A Schur complement for the Ising model in a tilted field on a triangle

The bonds ⟨ij⟩ are 1–2, 1–3, 2–3. With Pauli matrices, H = Σ J ZᵢZⱼ − Σ h Xᵢ − Σ b Zᵢ. Enclose the lowest eigenvalue E₀ for
  (a) J = −1; h = 1; b = 3
  (b) J = −1; h = 4; b = 1

Bounds, including intermediate ones, are rounded outwards (lower ones down, upper ones up). Percentages come from the rounded numbers as printed.

(a) No off-diagonal element is positive, so by Perron–Frobenius some ground state is nonnegative and has every symmetry. Up to the site permutations (1 2 3) and (1 2), the amplitudes (with their weights) are ψ₁ on ↑↑↑ (1), ψ₂ on ↓↑↑ (3), ψ₃ on ↓↓↑ (3), ψ₄ on ↓↓↓ (1). The weight w counts the configurations that share an amplitude. H is symmetric for the squared norm Σ wψ², and ⟨H⟩ = Σ wψ(Hψ)/Σ wψ². On the amplitudes, H acts as
  (Hψ)₁ = −12ψ₁ − 3ψ₂
  (Hψ)₂ = −ψ₁ − 2ψ₂ − 2ψ₃
  (Hψ)₃ = −2ψ₂ + 4ψ₃ − ψ₄
  (Hψ)₄ = −3ψ₃ + 6ψ₄

Single out ψ₁, which has the lowest diagonal entry. Call its index a, and write Hₐₖ for the coefficient of ψₖ in (Hψ)ₐ. The block Q of the other amplitudes has no positive off-diagonal element. So for any positive vector u, it exceeds the diagonal matrix of the ratios dₖ = (Qu)ₖ/uₖ by a sum of squares. Eliminating those amplitudes then proves H ≥ E, if E is below every dₖ and Σₖ HₐₖHₖₐ/(dₖ − E) ≤ Hₐₐ − E. With u = (1, …, 1) the ratios are −4, 1, 3, and E = −12.36 passes:
  3/(−4 + 12.36) ≤ 0.3589 ≤ −12 + 12.36 = 0.36.

With u = (4, 1, 1) the ratios are −5/2, −5, 3, and E = −12.31 passes:
  3/(−5/2 + 12.31) ≤ 0.3059 ≤ −12 + 12.31 = 0.31.

For an upper bound, ψ = (10, 1, 0, 0) has Hψ = (−123, −12, −2, 0) and ⟨H⟩ = (−1230 − 36)/(100 + 3) = −1266/103 ≤ −12.2912. Second-order perturbation theory, Hₐₐ − Σₖ HₐₖHₖₐ/(Hₖₖ − Hₐₐ), gives −12 − 3/10 = −12.3, within the bounds.

Hence −12.31 ≤ E₀ ≤ −12.2912, a gap of 6.5% of the trial energy's depth below the best unsymmetrized configuration (at −12). Numerically (uncertified) E₀ ≈ −12.2985, so the lower bound has 61% of the slack.

(b) Now
  (Hψ)₁ = −6ψ₁ − 12ψ₂
  (Hψ)₂ = −4ψ₁ − 8ψ₃
  (Hψ)₃ = −8ψ₂ + 2ψ₃ − 4ψ₄
  (Hψ)₄ = −12ψ₃

Single out ψ₁. With u = (1, …, 1) the ratios are −8, −10, −12, and E = −14.02 passes:
  48/(−8 + 14.02) ≤ 7.9735 ≤ −6 + 14.02 = 8.02.

With u = (4, 3, 3) the ratios are −6, −38/3, −12, and E = −12.93 passes:
  48/(−6 + 12.93) ≤ 6.9265 ≤ −6 + 12.93 = 6.93.

For an upper bound, ψ = (7, 4, 3, 3) has Hψ = (−90, −52, −38, −36) and ⟨H⟩ = (−630 − 624 − 342 − 108)/(49 + 48 + 27 + 9) = −1704/133 ≤ −12.8120. Second-order perturbation theory gives −6 − 8 = −14, provably too low.

Hence −12.93 ≤ E₀ ≤ −12.8120, a gap of 1.7% of the trial energy's depth below the best unsymmetrized configuration (at −6). Numerically E₀ ≈ −12.8187, so the lower bound has 94% of the slack.